19 spin-polarized electrons on Haldane's sphere at 2l = 35 with Coulomb repulsion

N = 19 spin-polarized electrons share the 36 orbitals of one Landau level on a sphere, a finite shell with l = 35/2. That is one flux quantum below the value 2l = 2 N − 2 of the composite-fermion liquid ν = 1/2 state. With n_m the number of pairs of angular momentum 2l − m (m odd), and Haldane's pseudopotentials V_m as coefficients,
H = 0.4581 n₁ + 0.2905 n₃ + 0.2322 n₅ + 0.2007 n₇ + 0.1805 n₉ + 0.1664 n₁₁ + 0.1559 n₁₃ + 0.1479 n₁₅ + 0.1416 n₁₇ + 0.1366 n₁₉ + 0.1326 n₂₁ + 0.1294 n₂₃ + 0.1268 n₂₅ + 0.1248 n₂₇ + 0.1232 n₂₉ + 0.1222 n₃₁ + 0.1215 n₃₃ + 0.1212 n₃₅.
These are the rounded values for 1/r (in units of e²/εℓ) in the n = 0 Landau level, with r the chord in magnetic lengths ℓ and radius √(35/2). There is no neutralizing background. Bound the ground-state energy E.

Bounds are rounded outwards (lower ones down, upper ones up), and the certificate's constant down. Gaps come from the printed numbers, and the shares of the excess are rounded to sum to 100%.

The 18 numbers n_m ≥ 0 sum to 171. Spread evenly over the pair states they give 35.811, the mean energy of all 8.6×10⁹ states. The occupations 110000011111111000000001111111100001 of the L_z orbitals give E ≤ 34.495. An unrestricted determinant (0.8 s) gives E ≤ 34.328. Gaps to the best upper bound are given as shares of the 1.483 gained below that mean.

Minimizing ⟨H⟩ over mean n_m, under conditions that every state obeys, bounds E from below. The rank-k density multipole has the square G_k = 19 + 2 Σ R_k(m) n_m ≥ 0, where the 6j symbol in R_k(m) = 36(−1)^m{35/2 35/2 35−m; 35/2 35/2 k} makes it a polynomial in x = (35 − m)(36 − m)/647.5 − 1: R₁ = x, R₂ = (3885 x² + 6 x − 1295)/2584. The 17 holes form h_m = n_m − (1/18) w_m ≥ 0 pairs in a channel of w_m states, so n₁ ≥ 23/6, n₃ ≥ 65/18, n₅ ≥ 61/18 and so on.
With G₁ alone, the minimum 28.726 has n₉ ≈ 19.33 and n₁₁ ≈ 151.67, where R₁ ≈ 0.084, −0.073 and G₁ = 0. Dually, with rounded multipliers, every V_m ≥ 0.1729 + 0.0895 R₁, and Σ R_k n_m ≥ −9.5, so E ≥ 171·0.1729 − 9.5·0.0895 ≥ 28.715.
With G₁ and G₂ alone, the minimum 30.976 has n₅ ≈ 0.635, n₇ ≈ 128.05 and n₃₅ ≈ 42.31, where R₂ ≈ −0.214, −0.404, 1.000 and G₁ = G₂ = 0. Dually, again with rounded multipliers, every V_m ≥ 0.1906 + 0.1201 R₁ + 0.0507 R₂, so E ≥ 171·0.1906 − 9.5·0.1708 ≥ 30.970.
With G₁, …, G₃ alone, the minimum 32.481 has n₃ ≈ 13.90, n₅ ≈ 74.15, n₁₉ ≈ 56.74 and n₂₁ ≈ 26.21, where R₃ ≈ −0.317, −0.450, 0.385, 0.246 and G₁ = G₂ = G₃ = 0.
With G₁, …, G₄ alone, the minimum 33.009 has n₃ ≈ 39.23, n₅ ≈ 31.71, n₁₅ ≈ 70.18, n₁₇ ≈ 12.22 and n₃₅ ≈ 17.66, where R₄ ≈ −0.434, −0.194, −0.015, −0.240, 1.000 and G₁ = G₂ = G₃ = G₄ = 0.
Each row gives the bound, and the multipole that its minimum violates most, both from unrounded n_m.
conditions | E ≥ | gap | worst multipole | time
G_k, k ≤ 1 | 28.726 | 378% | G₂ = −150 | 1 ms
G_k, k ≤ 2 | 30.976 | 226% | G₃ = −155 | 2 ms
G_k, k ≤ 3 | 32.481 | 125% | G₄ = −89 | 2 ms
G_k, k ≤ 4 | 33.009 | 89% | G₅ = −74 | 2 ms
G_k, k ≤ 5 | 33.196 | 76% | G₆ = −42 | 3 ms
G_k, k ≤ 6 | 33.325 | 68% | G₁₅ = −43 | 5 ms
G_k, k ≤ 8 | 33.325 | 68% | G₁₅ = −43 | 7 ms
G_k, k ≤ 10 | 33.325 | 68% | G₁₅ = −43 | 9 ms
G_k, k ≤ 12 | 33.325 | 68% | G₁₅ = −43 | 10 ms
G_k, k ≤ 16 | 33.414 | 62% | G₁₇ = −16 | 20 ms
G_k, k ≤ 20 | 33.433 | 60% | G₂₈ = −3.1 | 30 ms
G_k, k ≤ 28 | 33.434 | 60% | G₃₃ = −2.9 | 90 ms
G_k, k ≤ 35 | 33.434 | 60% | all ≥ 0 | 90 ms
all G_k, holes | 33.435 | 60% | all ≥ 0 | 0.1 s
Onsager's choice, subtracting the potential's own multipole expansion, gives 31.022 (gap 223%).

A rounded certificate for the full linear program subtracts
0.09116 G₁ + 0.0666 G₂ + 0.04209 G₃ + 0.02184 G₄ + 0.00829 G₅ + 0.00166 G₆ + 0.00038 G₁₁ + 0.0023 G₁₂ + 0.00491 G₁₃ + 0.00636 G₁₄ + 0.00596 G₁₅ + 0.004 G₁₆ + 0.00141 G₁₇ + 0.00001 G₂₅ + 0.00009 G₂₈ + 0.00008 G₃₃ + 0.00048 h₁₉
from H, leaving the constant −4.884780 and pair energies ≥ 0.224080. So E ≥ 171·0.224080 − 4.884780 ≥ 33.432. The best trial state's excess of 0.896 over that sits, by unrounded values, in G₃ (22%), G₂ (19%), G₄ (17%), G₁ (9%), G₅ (9%) and G₁₄ (5%), with the other 19% in smaller terms. The unrounded certificate, which isn't printed, proves the stronger 33.435.

For cubic O, O†O + OO† has no three-body part, so it constrains the n_m too. Its positivity for O = a†a†a† (T1: 48 blocks up to 6×6, 0.2 s) gives 33.686 (gap 43%). Adding O = a†a†a (T2: 52 blocks up to 18×18, 0.3 s) gives 33.836 (gap 33%). In all, 33.836 ≤ E ≤ 34.328, with the lower bound from the run with T2, whose own certificate isn't printed.

The mean n_m for m ≤ 19 at each optimum, and the structure factor from all the unrounded n_m (uncertified):
m | x | spread evenly | linear program | + T1, T2 | best trial
1 | 0.84 | 18.73 | 3.86 | 8.40 | 11.93
3 | 0.63 | 17.64 | 38.54 | 27.14 | 22.10
5 | 0.44 | 16.56 | 13.35 | 17.68 | 18.04
7 | 0.25 | 15.47 | 3.31 | 11.42 | 12.87
9 | 0.08 | 14.39 | 14.58 | 12.66 | 13.28
11 | −0.07 | 13.30 | 16.80 | 15.19 | 15.08
13 | −0.22 | 12.21 | 24.52 | 15.16 | 14.64
15 | −0.35 | 11.13 | 10.78 | 12.62 | 12.00
17 | −0.47 | 10.04 | 4.57 | 9.54 | 9.17
19 | −0.58 | 8.96 | 1.83 | 7.54 | 7.66
G_k/19 for k = 1, …, 12, linear program: 0, 0, 0, 0, 0, 0, 3.18, 2.25, 0.47, 1.33, 0, 0.
+ T1, T2: 0.00, 0.03, 0.09, 0.19, 0.31, 0.83, 1.80, 1.14, 0.89, 0.67, 0.50, 0.37.
Best trial: 0.05, 0.14, 0.25, 0.36, 0.49, 0.62, 1.39, 0.85, 0.64, 0.62, 0.55, 0.49.

Adding ⟨H⟩ ≤ 34.328 and extremizing each quantity proves that every ground state has 8.28 ≤ ⟨n₁⟩ ≤ 14.65, 10.42 ≤ ⟨n₃⟩ ≤ 28.97, 2.07 ≤ ⟨G₇⟩ ≤ 44.22 and G₁ ≤ 5.64. As L(L + 1) = 323.75 G₁, its angular momentum is L ≤ 83/2, out of a possible 323/2.